Spin conditions in density-matrix bounds: phosphole (C₄H₅P) with C2–H2 at 1.3 Å, (6e, 6o)

The model geometry is Cs, with these bond lengths in Å: C1–C2, C3–C4 1.35; C1–C4 1.44; C2–P, C3–P 1.80; C1–H1, C4–H5 1.08; C2–H2, C3–H4 1.08; P–H3 1.40. Angles: C3–P–C2 89°, H3–P–C2 97°, H2–C2–P 123°, H1–C1–C2 124°. Dihedrals: C3–P–C2–C1 7°, H2–C2–P–C3 −179°, H1–C1–C2–P 176°, H3–P–C2–C1 about 104°. From there C2–H2 is set to 1.3 Å, the pieces moving rigidly. H is the Coulomb Hamiltonian of 6 electrons in the 6 natural orbitals of a CASSCF/6-31G solution, averaged equally over triplet and singlet, with 19 inner orbitals kept full. This finite model is defined by its integrals in double precision, and its lower bounds say nothing about the continuum.

Orbitals (main atomic weights):
1: σ(C2–H2); H2 1s 45%, C2 2p 40%
2: π(C–C); C1 2p 36%, C4 2p 35%
3: π(C1–C2, C3–C4); C3 2p 36%, C2 2p 35%
4: π*(C1–C2, C3–C4); C3 2p 32%, C2 2p 31%, C4 2p 15%
5: π*(C–C); C1 2p 36%, C4 2p 35%
6: σ*(C2–H2); H2 1s 53%, C2 2p 28%

The determinant Φ with occupations |221100⟩ and unpaired spins up lies at −494.8076 hartree. E is H's lowest triplet eigenvalue, in millihartree (mEh) from there, and −E will be called the correlation energy. How much does each way of imposing the spin tighten the lower bound, and can the bounds order the triplet and the singlet of this H?

Energy bounds are rounded outwards (lower ones down, upper ones up). The gaps and percentages that follow come from the printed numbers.

⟨H⟩ is linear in the one- and two-electron density matrices (the moments), so its minimum under conditions that every state obeys is a lower bound, here certified in interval arithmetic. The minimizing moments are called the optimum. With annihilators a, occupations n = a†a and their total N, ⟨B†B⟩ ≥ 0 for any linear combination B of monomials aa (D), a†a† (Q) or a†a (G). For aaa (T1) or a†aa (T2), the three-electron terms cancel in ⟨B†B + BB†⟩ ≥ 0. T2′ is ⟨B†B + CC†⟩ ≥ 0, where C is of type a†aa and B adds single annihilators to it.

Full CI (189 triplet functions) gives a state Ψ with the leading weights |221100⟩ 0.854, |212010⟩ 0.073, |210210⟩ 0.015, |021102⟩ 0.015, |201120⟩ 0.013, |220110⟩ 0.0083 and occupations 1.961, 1.865, 1.055, 0.945, 0.135, 0.039. Ψ proves E ≤ −80.033 and is numerically exact, so a lower bound's gap to that is its own slack. The lowest singlet (led by |222000⟩ 0.877, |211110⟩ 0.041) is at most −196.182, the lowest quintet (led by |211110⟩ 0.975, |011112⟩ 0.017) is at most 169.3 and the lowest septet (led by |111111⟩ 1.00) is at most 602.0.

With only ⟨X(N − 6)⟩ = 0, for X = 1 or a†a, every spin is admitted, so the singlet caps the bound at −196.182. ⟨X(S_z − 1)⟩ = 0 admits every S ≥ 1. ⟨S²⟩ = 2 on spin-averaged moments admits mixtures, such as 2/3 singlet and 1/3 quintet (2/3×0 + 1/3×6 = 2). Those trial states give 2/3×(−196.182) + 1/3×169.3 ≈ −74.4, which is above E, so this mixture does no harm. One can also fix ⟨S²⟩ together with any S_z of the triplet. In the top component, S_z = 1, which is Ψ's and has 4 ↑ and 2 ↓ electrons, ⟨S₋S₊⟩ = 2 − 1×2 = 0, so ⟨XS₊⟩ = 0 as well.

Lower bounds on E, with gaps over the correlation energy (– was not run):
imposed | moments | DQG | DQG+T1 | DQG+T1+T2′ | seconds | ⟨S²⟩ at DQG
no spin | 372 | −201.4 (152%) | −196.9 (146%) | −196.3 (145%) | 0.3/0.5/2.8 | 0.01
S², averaged | 372 | −102.6 (28%) | −82.59 (3.2%) | −82.016 (2.5%) | 0.3/0.5/2.4 | 2.00
S_z = 1 alone | 948 | −81.673 (2.0%) | −80.125 (0.11%) | – | 1.1/1.6 | 2.00
S², S_z = 0 | 948 | −102.6 (28%) | −82.44 (3.0%) | – | 0.9/1.7 | 2.00
S², S_z = 1, S₊ | 948 | −81.653 (2.0%) | −80.124 (0.11%) | −80.049 (0.020%) | 1.1/1.9/12 | 2.00

The top component closes 93% of the averaged DQG gap. In a true triplet, the projection theorem gives that component's n↑, n↓ = n/2 ± 1/2 ⟨s·S⟩ for an orbital with occupation n and spin s. At the DQG optima (uncertified):
orbital | n↑, n↓ in Ψ | top component | averaged n | averaged ⟨s·S⟩ | implied n↑, n↓
1 | 0.982, 0.979 | 0.981, 0.979 | 1.913 | 0.090 | 1.002, 0.912
2 | 0.983, 0.882 | 0.983, 0.879 | 1.814 | 0.191 | 1.003, 0.812
3 | 0.975, 0.080 | 0.975, 0.082 | 1.310 | 0.718 | 1.014, 0.296
4 | 0.920, 0.024 | 0.918, 0.024 | 0.692 | 0.723 | 0.708, −0.016
5 | 0.119, 0.017 | 0.121, 0.017 | 0.186 | 0.188 | 0.187, −0.001
6 | 0.021, 0.018 | 0.021, 0.019 | 0.086 | 0.089 | 0.088, −0.002
No triplet has n₁↑ = 1.002, n₂↑ = 1.003, n₃↑ = 1.014, n₄↓ = −0.016 or n₆↓ = −0.002.

Even in the top component, the DQG optimum violates T1, for example on orbitals 1 [σ(C2–H2)], 2 [π(C–C)], 3 [π(C1–C2, C3–C4)], 4 [π*(C1–C2, C3–C4)] and 6 [σ*(C2–H2)]. Take B₁ = a₃↓a₁↓a₁↑, B₂ = a₄↓a₁↓a₁↑ and B₃ = a₆↓a₂↓a₁↑ (braces are anticommutators).
rounded mean of | Ψ | DQG
{B₁†, B₁} = n₁↑n₁↓n₃↓ + (1−n₁↑)(1−n₁↓)(1−n₃↓) = 1 − n₁↑ − n₁↓ − n₃↓ + n₁↑n₁↓ + n₁↑n₃↓ + n₁↓n₃↓ | 0.0920 | 0.0930
{B₂†, B₂} = n₁↑n₁↓n₄↓ + (1−n₁↑)(1−n₁↓)(1−n₄↓) | 0.0390 | 0.0386
{B₃†, B₃} = n₁↑n₂↓n₆↓ + (1−n₁↑)(1−n₂↓)(1−n₆↓) | 0.0015 | 0.0008
{B₁†, B₂} = [n₁↑n₁↓ − (1−n₁↑)(1−n₁↓)]a†₃↓a₄↓ = −(1 − n₁↑ − n₁↓)a†₃↓a₄↓ | −0.0007 | 0.0006
{B₁†, B₃} = [n₁↑ + (1−n₁↑)]a†₁↓a†₃↓a₆↓a₂↓ = a†₁↓a†₃↓a₆↓a₂↓ | 0.0063 | 0.0086
{B₂†, B₃} = [n₁↑ + (1−n₁↑)]a†₁↓a†₄↓a₆↓a₂↓ = a†₁↓a†₄↓a₆↓a₂↓ | −0.0052 | −0.0063
For B = B₁ − B₂ − 7B₃, the last column gives ⟨B†B + BB†⟩ = 0.0930 + 0.0386 + 49×0.0008 − 2×0.0006 − 14×0.0086 − 14×0.0063 = −0.0390, against 0.0449 in Ψ. Alone, this 3×3 block gives E ≥ −81.651, closing 0.1% of the gap.

There too, the DQG optimum violates T2, for example on orbitals 1 [σ(C2–H2)], 2 [π(C–C)], 4 [π*(C1–C2, C3–C4)] and 6 [σ*(C2–H2)]. Take B₁ = a†₄↓a₆↓a₆↑ and B₂ = a†₂↓a₆↑a₁↓.
rounded mean of | Ψ | DQG
{B₁†, B₁} = (1−n₄↓)n₆↑n₆↓ + n₄↓(1−n₆↑)(1−n₆↓) = n₄↓ − n₄↓n₆↑ − n₄↓n₆↓ + n₆↑n₆↓ | 0.0391 | 0.0384
{B₂†, B₂} = n₁↓(1−n₂↓)n₆↑ + (1−n₁↓)n₂↓(1−n₆↑) | 0.0016 | 0.0005
{B₁†, B₂} = −[n₆↑ + (1−n₆↑)]a†₂↓a†₆↓a₄↓a₁↓ = −a†₂↓a†₆↓a₄↓a₁↓ | 0.0052 | 0.0063
In the last column the cross term's size exceeds the Cauchy–Schwarz limit √(0.0384×0.0005) = 0.0044. For B = B₁ − 5B₂, ⟨B†B + BB†⟩ = 0.0384 + 25×0.0005 − 10×0.0063 = −0.0121, against 0.0271 in Ψ. Alone, this 2×2 block gains next to nothing.

With averaged moments, the DQG optimum violates T1, for example on orbitals 1 [σ(C2–H2)], 2 [π(C–C)] and 6 [σ*(C2–H2)]. For B = a₆↑a₂↓a₁↑, {B†, B} = n₁↑n₂↓n₆↑ + (1−n₁↑)(1−n₂↓)(1−n₆↑) = 1 − n₁↑ − n₂↓ − n₆↑ + n₁↑n₂↓ + n₁↑n₆↑ + n₂↓n₆↑ has the mean 0.002 in the averaged Ψ, but −0.008 in that optimum.

The singlet is bounded with averaged moments and ⟨S²⟩ = 0. With the top component's bounds and the two trial energies, that encloses its height above the triplet.
conditions | singlet ≥ | at least | at most
DQG | −201.15 | −201.15 − (−80.033) = −121.117 | −196.182 − (−81.653) = −114.529
DQG+T1 | −196.768 | −196.768 − (−80.033) = −116.735 | −196.182 − (−80.124) = −116.058
DQG+T1+T2′ | −196.252 | −196.252 − (−80.033) = −116.219 | −196.182 − (−80.049) = −116.133
DQG proves that the singlet is the lower of the two in these orbitals, and the last rung pins the splitting to a width of 0.086, or 0.074% of the trial energies' difference.